Bounds at every coupling for a quadratic-plus-sextic potential in three dimensions

A particle in three dimensions has H = −∇² + V with V = r² + gr⁶ (ħ²/2m = 1). E₀ is its lowest energy with angular momentum ℓ = 2. Enclose E₀ for every g > 0 between two values of a single function.

Bounds are rounded outwards (lower ones down, upper ones up). Percentage gaps come from the rounded numbers as printed.

Writing ψ = r²Yf(r), with Y a spherical harmonic, makes f a radial function in 7 dimensions, with ∇²f = f″ + 6f′/r and weight r⁶.

With s = √⟨r²⟩, the uncertainty principle puts the kinetic energy at or above 49/(4s²), and ⟨r⁶⟩ ≥ s⁶. So E₀ ≥ ε(g), the minimum of Φ(s) = gs⁶ + s² + 49/(4s²). Setting Φ′ = 0 gives
  g = 49/(12s⁸) − 1/(3s⁴) and ε = 2s²/3 + 49/(3s²)
which is the global minimum, as Φ(t) − ε = (t² − s²)²[49/(4s⁴) + g(t⁴ + 2s²t²)]/t².

The state f = e^(−ar²/2) with a = 7/(2s²) saturates the first inequality, but has ⟨r⁶⟩ = 693/(8a³) = 99s⁶/49. So ε(g) ≤ E₀ ≤ ε(99g/49), and as g → ∞ the ratio of the bounds tends to (99/49)^(1/4) ≈ 1.19. At g = 1/10, 1 and 10, Φ is least near s = 1.491, 1.168 and 0.8883, and at 99/49 times those couplings near 1.391, 1.076 and 0.8151.

At three couplings, the last bounds on E₀ and their gap as a share of the kinetic energy are
g | lower | upper | numerical (uncertified) | kinetic energy (uncertified) | gap
1/10 | 8.83 | 9.73 | 9.62 | 6.21 | 14%
1 | 12.88 | 14.88 | 14.58 | 10.3 | 19%
10 | 21.2 | 25.1 | 24.4 | 18.0 | 22%